BeB⁸⁺ at a bond length of 1, lowest δ state: bounding the mean inverse distance from the nucleus of charge 4 from both sides by a moment bootstrap

An electron moves around two fixed nuclei on the z axis: A, of charge 5, at z = −0.5, and B, of charge 4, at z = 0.5. The boron nucleus is A, not B. The electron's distances are a from A and b from B. E is the lowest level with angular momentum 2 about the z axis. In atomic units, without the constant Coulomb energy between A and B,
  H = −∇²/2 + V, with V = −5/a − 4/b.
Take it as known from a trial state that E ≤ −3.85088. The trial state's other means are not bounds, however. The task is to bound the mean inverse distance from the nucleus of charge 4 in the exact state, without a basis set.

The configurations are |a − b| ≤ 1 ≤ a + b. Let c = (a² + b² − 1)/(2ab), the cosine of the angle between the directions to A and B. The lowest state is unique and has no nodes beyond those that its symmetry forces, so it is χ times a function of a and b, where χ = (x + iy)². As ∇²χ = 0, ∇²(χf) = χΔf, where Δf = ∇²f + 2∇χ·∇f/χ. Then
  |∇a|² = 1, |∇b|² = 1, ∇a·∇b = c, Δa = 6/a, Δb = 6/b.
The quantity to bound is the mean of O = 1/b. In the trial state, which comes from a large variational calculation, this mean is about 0.745 (computed).

Let ψ be the lowest state, ⟨X⟩ the mean of X with weight |ψ|², and g = ∇ ln(ψ/χ). For any function f, ⟨f(H − E)⟩ = 0, which after integrating by parts reads
  ⟨f|g|²/2 + f(V − E) − Δf/4⟩ = 0.
For any vector field Y, integrating by parts gives
  ⟨Y·g + div Y/2⟩ = 0,
where div includes the weight |χ|², so that div(h∇v) = ∇h·∇v + hΔv. Here Y and ∇f must stay bounded near the charges, have no jumps, and grow at most like a power, so that no boundary term is left. The bootstrap keeps a few of these identities, forgets that they come from a wave function, and allows any probability distribution of the configuration and of g that satisfies them. The bound is the most extreme mean of any allowed distribution. An identity that this distribution already satisfies can't improve it alone. One that it violates may not either, if other distributions tie with it. To prove a bound, add the identities with multipliers, so that f and Y become sums. Completing the square in g gives
  ⟨f(V − E) − Δf/4 + div Y/2 − |Y|²/(2f)⟩ ≤ 0, provided that f ≥ 0.
As f ≥ 0, this stays true with E raised to −3.85088. Call the function in these brackets U. Then if O + U ≥ C everywhere, ⟨O⟩ ≥ C, and if O − U ≤ C everywhere, ⟨O⟩ ≤ C. “Proved” means that this was verified rigorously for all configurations by Bernstein subdivision. Proved bounds are rounded outwards. Limits are for ε → 0⁺, and a vanishing probability can still add to a mean that is large there. The distributions are rounded, so they meet even the kept identities only to within about 3% of their terms.

Each round scans a list of 27 simple identities (28 for the upper bound) for single additions, taking each f with its matching Y. It also looks for groups, by adding all the identities up to some degree and, if they gain, dropping the least useful in turn. It sets aside additions that gain too little, are numerically doubtful, or would bring more than 6 new identities or 14 in all. Of the rest it keeps the one with the largest estimate of ln(old gap/new gap)/(n + 1), even if another has a better bound. Here n is the number of identities added, and the gap is to the trial state's mean of O. Any other additions shown are picked afterwards, and only if their bounds are worse and don't nearly tie. The tests on the distributions also come afterwards, and play no part in the choice.

First the lower bound. Start with (1), (2) and (3):
  (1) f = 1: ⟨|g|²⟩/2 − 5⟨1/a⟩ − 4⟨1/b⟩ − E = 0.
  (2) Y = ∇a: ⟨∇a·g⟩ + 3⟨1/a⟩ = 0.
  (3) Y = ∇b: ⟨∇b·g⟩ + 3⟨1/b⟩ = 0.
With f = 0.294 and Y = 0.49∇a + 0.06∇b, ⟨O⟩ ≥ 0.617 is proved.
The allowed distribution with the smallest ⟨O⟩ is about this one (computed), which no wave function has:
  probability 1 at a = 2, b = 3 (on the axis, on the side of A), with g = −1.67∇a − 0.2∇b
  probability 0.29ε at a = 1 + ε, b = ε (at B), with g = −1.67∇a − 0.2∇b
  probability 0.12ε at a = ε, b = 1 + ε (at A), with g = −1.67∇a − 0.2∇b

Round 1. Some of the candidate identities, tested on this distribution with E = −3.85088:
  (4) f = b: ⟨b|g|²⟩/2 − 3⟨1/b⟩/2 − 4 − 5⟨b/a⟩ − E⟨b⟩ = 0.
    Here the left side is 5.2 − 0.9 − 4.0 − 8.1 + 11.6 ≈ 3.8.
  (5) Y = b∇a: ⟨b∇a·g⟩ + 3⟨b/a⟩ + ⟨c⟩/2 = 0.
    Here the left side is −5.61 + 4.86 + 0.50 ≈ −0.25.
  (6) Y = b∇b: ⟨b∇b·g⟩ + 7/2 = 0.
    Here the left side is −5.61 + 3.50 ≈ −2.11.
  (7) f = a: ⟨a|g|²⟩/2 − 3⟨1/a⟩/2 − 5 − 4⟨a/b⟩ − E⟨a⟩ = 0.
    Here the left side is 3.50 − 0.93 − 5.00 − 3.83 + 7.70 ≈ 1.44.
  (8) Y = a∇a: ⟨a∇a·g⟩ + 7/2 = 0.
    Here the left side is −3.74 + 3.50 ≈ −0.24.
  (9) f = a²: ⟨a²|g|²⟩/2 − 7/2 − 4⟨a²/b⟩ − 5⟨a⟩ − E⟨a²⟩ = 0.
    Here the left side is 7.0 − 3.5 − 6.5 − 10.0 + 15.4 ≈ 2.4.
  (10) Y = a²∇a: ⟨a²∇a·g⟩ + 4⟨a⟩ = 0.
    Here the left side is −7.48 + 8.00 ≈ 0.52.
  (11) Y = a²∇b: ⟨a²∇b·g⟩ + 3⟨a²/b⟩ + ⟨ac⟩ = 0.
    Here the left side is −7.48 + 4.87 + 2.00 ≈ −0.61.
  (12) f = ab: ⟨ab|g|²⟩/2 − 3⟨a/b⟩/2 − 3⟨b/a⟩/2 − 4⟨a⟩ − 5⟨b⟩ − ⟨c⟩/2 − E⟨ab⟩ = 0.
    Here the left side is 10.5 − 1.4 − 2.4 − 8.0 − 15.0 − 0.5 + 23.1 ≈ 6.3.
  (13) Y = ab∇a: ⟨ab∇a·g⟩ + 7⟨b⟩/2 + ⟨ac⟩/2 = 0.
    Here the left side is −11.2 + 10.5 + 1.0 ≈ 0.3.
  (14) Y = ab∇b: ⟨ab∇b·g⟩ + 7⟨a⟩/2 + ⟨bc⟩/2 = 0.
    Here the left side is −11.2 + 7.0 + 1.5 ≈ −2.7.
Adding identities to those kept so far would give (computed):
  (4), (5), (6), (7) and (8): ⟨O⟩ ≥ 0.719
  (4), (5) and (6): ⟨O⟩ ≥ 0.661
  (9), (10) and (11): ⟨O⟩ ≥ 0.648
  (12), (13) and (14): ⟨O⟩ ≥ 0.655
Keep (4), (5), (6), (7) and (8). Leaving one of them out would give, for example (computed):
  (4), (5), (6) and (8) alone: ⟨O⟩ ≥ 0.704
  (4), (5), (6) and (7) alone: ⟨O⟩ ≥ 0.694
With f = 0.4534 − 0.098a + 0.394b and Y = (0.446 − 0.3a + 0.92b)∇a + (0.6 + 0.2b)∇b, ⟨O⟩ ≥ 0.718 is proved.
The allowed distribution with the smallest ⟨O⟩ is about this one (computed), which no wave function has:
  probability 0.555 at a = 1.28, b = 1.21 (on the side of B), with g = −1.46∇a − 1.05∇b
  probability 0.19 at a = 1.35, b = 2.35 (on the axis, on the side of A), with g = −1.77∇a − 0.858∇b
  probability 0.14 at a = 1.44, b = 1.29 (on the side of B), with g = −1.46∇a − 1.05∇b
  probability 0.1 at a = 3, b = 2 (on the axis, on the side of B), with g = −1.46∇a − 1.06∇b
  probability 0.015 at a = 0.3, b = 0.7 (between A and B, on the side of A), with g = −1.43∇a − 1.06∇b
  probability 0.034ε at a = 1/ε, b = 1/ε + 1 (far away, on the axis, on the side of A), with g = −2.09∇a − 0.676∇b

Round 2. Some of the candidate identities, tested on this distribution with E = −3.85088:
  (15) Y = a∇b: ⟨a∇b·g⟩ + 3⟨a/b⟩ + ⟨c⟩/2 = 0.
    Here the left side is −3.40 + 3.03 + 0.38 ≈ 0.01.
  (16) f = b²: ⟨b²|g|²⟩/2 − 7/2 − 5⟨b²/a⟩ − 4⟨b⟩ − E⟨b²⟩ = 0.
    Here the left side tends to +∞.
  (17) Y = b²∇b: ⟨b²∇b·g⟩ + 4⟨b⟩ = 0.
    Here the left side tends to −∞.
  (18) Y = b²∇a: ⟨b²∇a·g⟩ + 3⟨b²/a⟩ + ⟨bc⟩ = 0.
    Here the left side tends to −∞.
  (9) as above.
    Here the left side tends to +∞.
  (10) as above.
    Here the left side tends to −∞.
  (11) as above.
    Here the left side tends to −∞.
  (12) as above.
    Here the left side tends to +∞.
  (13) as above.
    Here the left side tends to −∞.
  (14) as above.
    Here the left side tends to −∞.
Adding identities to those kept so far would give (computed):
  (15): ⟨O⟩ ≥ 0.7200
  (16), (17) and (18): ⟨O⟩ ≥ 0.7360
  (9), (10) and (11): ⟨O⟩ ≥ 0.7252
  (12), (13) and (14): ⟨O⟩ ≥ 0.7201
Keep (16), (17) and (18). Leaving one of them out would give, for example (computed):
  (16) and (17) alone: ⟨O⟩ ≥ 0.7211
  (16) and (18) alone: ⟨O⟩ ≥ 0.7341
With f = 0.248 + 0.0005a + 0.2743b + 0.058b² and Y = (0.353 − 0.11a + 0.405b + 0.21b²)∇a + (0.14 + 0.51b − 0.05b²)∇b, ⟨O⟩ ≥ 0.7356 is proved.
The allowed distribution with the smallest ⟨O⟩ is about this one (computed), which no wave function has:
  probability 0.58 at a = 1.24, b = 1.14 (on the side of B), with g = −1.49∇a − 1.03∇b
  probability 0.33 at a = 2.08, b = 2.18 (on the side of A), with g = −1.79∇a − 0.903∇b
  probability 0.079 at a = 0.68, b = 1.68 (on the axis, on the side of A), with g = −1.78∇a − 0.98∇b
  probability 0.011 at a = 0.65, b = 0.35 (between A and B, on the side of B), with g = −1.28∇a − 0.889∇b
  probability 0.021ε at a = ε, b = 1 + ε (at A), with g = −1.67∇a − 1.03∇b
  probability 0.0051ε² at a = 1/ε + 1, b = 1/ε (far away, on the axis, on the side of B), with g = −3.62∇a + 0.86∇b

Round 3. Some of the candidate identities, tested on this distribution with E = −3.85088:
  (12) as above.
    Here the left side is 7.69 − 1.50 − 1.65 − 5.87 − 7.59 − 0.37 + 9.30 ≈ 0.01.
  (14) as above.
    Here the left side is −5.64 + 5.13 + 0.60 ≈ 0.09.
  (13) as above.
    Here the left side is −5.92 + 5.31 + 0.56 ≈ −0.05.
  (15) as above.
    Here the left side is −3.30 + 2.99 + 0.37 ≈ 0.06.
Adding identities to those kept so far would give (computed):
  (12), (13) and (14): ⟨O⟩ ≥ 0.7431
  (15): ⟨O⟩ ≥ 0.7387
  (14): ⟨O⟩ ≥ 0.7361
Keep (12), (13) and (14). Leaving one of them out would give, for example (computed):
  (12) and (14) alone: ⟨O⟩ ≥ 0.7406
  (12) and (13) alone: ⟨O⟩ ≥ 0.7409
With f = 0.34321 + 0.004a + 0.49185b − 0.046ab + 0.0465b² and Y = (0.445 − 0.025a + 0.798b − 0.18ab + 0.21b²)∇a + (0.353 + 0.61b + 0.05ab − 0.08b²)∇b, ⟨O⟩ ≥ 0.74303 is proved.

Now the upper bound. Start with (1), (2) and (3).
With f = 0.275 and Y = 0.46∇a + 0.7∇b, ⟨O⟩ ≤ 1.39 is proved.
The allowed distribution with the largest ⟨O⟩ is about this one (computed), which no wave function has:
  probability 1 at a = 2, b = 3 (on the axis, on the side of A), with g = −1.67∇a − 2.55∇b
  probability ε at a = 1 + ε, b = ε (at B), with g = −1.67∇a − 2.55∇b
  probability 0.88ε at a = ε, b = 1 + ε (at A), with g = −1.67∇a − 2.55∇b

Round 1. Some of the candidate identities, tested on this distribution with E = −3.85088:
  (7) as above.
    Here the left side is 17.8 − 2.1 − 5.0 − 6.7 + 7.7 ≈ 11.7.
  (8) as above.
    Here the left side is −8.44 + 3.50 ≈ −4.94.
  (15) as above.
    Here the left side is −8.44 + 5.00 + 0.50 ≈ −2.94.
  (4) as above.
    Here the left side is 26.7 − 2.0 − 4.0 − 11.9 + 11.6 ≈ 20.4.
  (5) as above.
    Here the left side is −12.7 + 7.1 + 0.5 ≈ −5.1.
  (6) as above.
    Here the left side is −12.7 + 3.5 ≈ −9.2.
  (19) f = b³: ⟨b³|g|²⟩/2 − 6⟨b⟩ − 5⟨b³/a⟩ − 4⟨b²⟩ − E⟨b³⟩ = 0.
    Here the left side is 240 − 18 − 72 − 36 + 104 ≈ 218.
  (20) Y = b³∇a: ⟨b³∇a·g⟩ + 3⟨b³/a⟩ + 3⟨b²c⟩/2 = 0.
    Here the left side is −114 + 43 + 14 ≈ −57.
  (21) Y = b³∇b: ⟨b³∇b·g⟩ + 9⟨b²⟩/2 = 0.
    Here the left side is −114 + 41 ≈ −73.
  (22) f = ab²: ⟨ab²|g|²⟩/2 − 7⟨a⟩/2 − 3⟨b²/a⟩/2 − 4⟨ab⟩ − 5⟨b²⟩ − ⟨bc⟩ − E⟨ab²⟩ = 0.
    Here the left side is 160 − 7 − 8 − 24 − 45 − 3 + 69 ≈ 142.
  (23) Y = ab²∇a: ⟨ab²∇a·g⟩ + 7⟨b²⟩/2 + ⟨abc⟩ = 0.
    Here the left side is −76.0 + 31.5 + 6.0 ≈ −38.5.
  (24) Y = ab²∇b: ⟨ab²∇b·g⟩ + 4⟨ab⟩ + ⟨b²c⟩/2 = 0.
    Here the left side is −76.0 + 24.0 + 4.5 ≈ −47.5.
Adding identities to those kept so far would give (computed):
  (7), (8) and (15): ⟨O⟩ ≤ 1.20
  (4), (5) and (6): ⟨O⟩ ≤ 1.18
  (6), (7) and (15): ⟨O⟩ ≤ 0.89
  (19), (20) and (21): ⟨O⟩ ≤ 1.28
  (22), (23) and (24): no gain (meaning under about 1% of what is left to gain)
Keep (6), (7) and (15). Leaving one of them out would give, for example (computed):
  (7) and (15) alone: ⟨O⟩ ≤ 1.31
  (6) and (7) alone: no gain
With f = 0.427 + 0.22a and Y = 1.05∇a + (0.4 + 0.8a − 0.22b)∇b, ⟨O⟩ ≤ 0.891 is proved.
The allowed distribution with the largest ⟨O⟩ is about this one (computed), which no wave function has:
  probability 0.78 at a = 0.96, b = 1.28 (on the side of A), with g = −1.65∇a − 1.39∇b
  probability 0.22 at a = 2.43, b = 1.43 (on the axis, on the side of B), with g = −1.09∇a − 2.11∇b
  probability 0.12ε at a = 1 + ε, b = ε (at B), with g = −1.62∇a − 1.85∇b

Round 2. Some of the candidate identities, tested on this distribution with E = −3.85088:
  (5) as above.
    Here the left side is −3.53 + 3.51 + 0.36 ≈ 0.34.
  (8) as above.
    Here the left side is −3.61 + 3.50 ≈ −0.11.
  (4) as above.
    Here the left side is 5.39 − 1.32 − 4.00 − 5.85 + 5.06 ≈ −0.72.
  (9) as above.
    Here the left side is 9.37 − 3.50 − 6.36 − 6.42 + 7.77 ≈ 0.86.
  (10) as above.
    Here the left side is −5.98 + 5.13 ≈ −0.85.
  (11) as above.
    Here the left side is −5.91 + 4.77 + 1.01 ≈ −0.13.
  (16) as above.
    Here the left side is 7.14 − 3.50 − 7.58 − 5.25 + 6.65 ≈ −2.54.
  (18) as above.
    Here the left side is −4.68 + 4.55 + 0.95 ≈ 0.82.
  (17) as above.
    Here the left side is −4.55 + 5.25 ≈ 0.70.
Adding identities to those kept so far would give (computed):
  (5) and (8): ⟨O⟩ ≤ 0.832
  (4) and (5): ⟨O⟩ ≤ 0.839
  (5): ⟨O⟩ ≤ 0.851
  (8): ⟨O⟩ ≤ 0.851
  (9), (10) and (11): ⟨O⟩ ≤ 0.836
  (16), (17) and (18): ⟨O⟩ ≤ 0.869
Keep (5) and (8). With f = 0.84 and Y = (1.19 − 0.3a + 0.3b)∇a + (1.25 + 0.3a − 0.3b)∇b, ⟨O⟩ ≤ 0.834 is proved.
The allowed distribution with the largest ⟨O⟩ is about this one (computed), which no wave function has:
  probability 0.54 at a = 1.42, b = 1.05 (on the side of B), with g = −1.28∇a − 1.62∇b
  probability 0.46 at a = 1.03, b = 1.45 (on the side of A), with g = −1.57∇a − 1.34∇b
  probability 0.14ε at a = 1/ε + 1, b = 1/ε (far away, on the axis, on the side of B), with g = −1.06∇a − 1.85∇b

Round 3. Some of the candidate identities, tested on this distribution with E = −3.85088:
  (12) as above.
    Here the left side tends to +∞.
  (14) as above.
    Here the left side tends to −∞.
  (22) as above.
    Here the left side tends to +∞.
  (23) as above.
    Here the left side tends to −∞.
  (24) as above.
    Here the left side tends to −∞.
  (13) as above.
    Here the left side tends to −∞.
  (4) as above.
    Here the left side is 5.07 − 1.25 − 4.00 − 5.23 + 5.29 ≈ −0.12.
Adding identities to those kept so far would give (computed):
  (22), (23) and (24): ⟨O⟩ ≤ 0.777
  (12), (13) and (14): ⟨O⟩ ≤ 0.773
  (4): ⟨O⟩ ≤ 0.830
Keep (12), (13) and (14). Leaving one of them out would give, for example (computed):
  (12) and (14) alone: ⟨O⟩ ≤ 0.774
With f = 2.582 − 0.275a + 0.03ab and Y = (3.353 − 0.9a + 0.9b − 0.08ab)∇a + (3.02 + 0.5a − 0.64b + 0.03ab)∇b, ⟨O⟩ ≤ 0.774 is proved.
The allowed distribution with the largest ⟨O⟩ is about this one (computed), which no wave function has:
  probability 0.32 at a = 1.23, b = 0.9 (on the side of B), with g = −1.3∇a − 1.36∇b
  probability 0.25 at a = 2.14, b = 1.8 (on the side of B), with g = −1.3∇a − 1.45∇b
  probability 0.25 at a = 0.82, b = 1.26 (on the side of A), with g = −1.54∇a − 1.11∇b
  probability 0.18 at a = 1.74, b = 2.29 (on the side of A), with g = −1.59∇a − 1.14∇b

Round 4. Some of the candidate identities, tested on this distribution with E = −3.85088:
  (11) as above.
    Here the left side is −5.77 + 4.64 + 1.12 ≈ −0.01.
  (22) as above.
    Here the left side is 13.9 − 5.1 − 2.4 − 9.2 − 12.1 − 1.1 + 15.5 ≈ −0.5.
  (24) as above.
    Here the left side is −10.1 + 9.2 + 1.0 ≈ 0.1.
  (23) as above.
    Here the left side is −10.2 + 8.4 + 1.9 ≈ 0.1.
  (9) as above.
    Here the left side is 7.87 − 3.50 − 6.18 − 7.23 + 9.02 ≈ −0.02.
  (10) as above.
    Here the left side is −5.79 + 5.79 ≈ 0.00.
  (4) as above.
    Here the left side is 4.78 − 1.16 − 4.00 − 5.33 + 5.64 ≈ −0.07.
Adding identities to those kept so far would give (computed):
  (11): no gain
  (9), (10) and (11): ⟨O⟩ ≤ 0.7681
  (4): ⟨O⟩ ≤ 0.7663
  (22), (23) and (24): ⟨O⟩ ≤ 0.7577
Keep (22), (23) and (24). Leaving one of them out would give, for example (computed):
  (22) and (24) alone: ⟨O⟩ ≤ 0.7624
  (22) and (23) alone: ⟨O⟩ ≤ 0.7677
With f = 1.5869 + 0.335a − 0.354ab + 0.0487ab² and Y = (2.332 − 0.09a + 0.4b − 0.36ab + 0.035ab²)∇a + (1.814 + 0.96a − 0.248b − 0.64ab + 0.1ab²)∇b, ⟨O⟩ ≤ 0.7582 is proved.

Together, 0.74303 ≤ ⟨O⟩ ≤ 0.7582.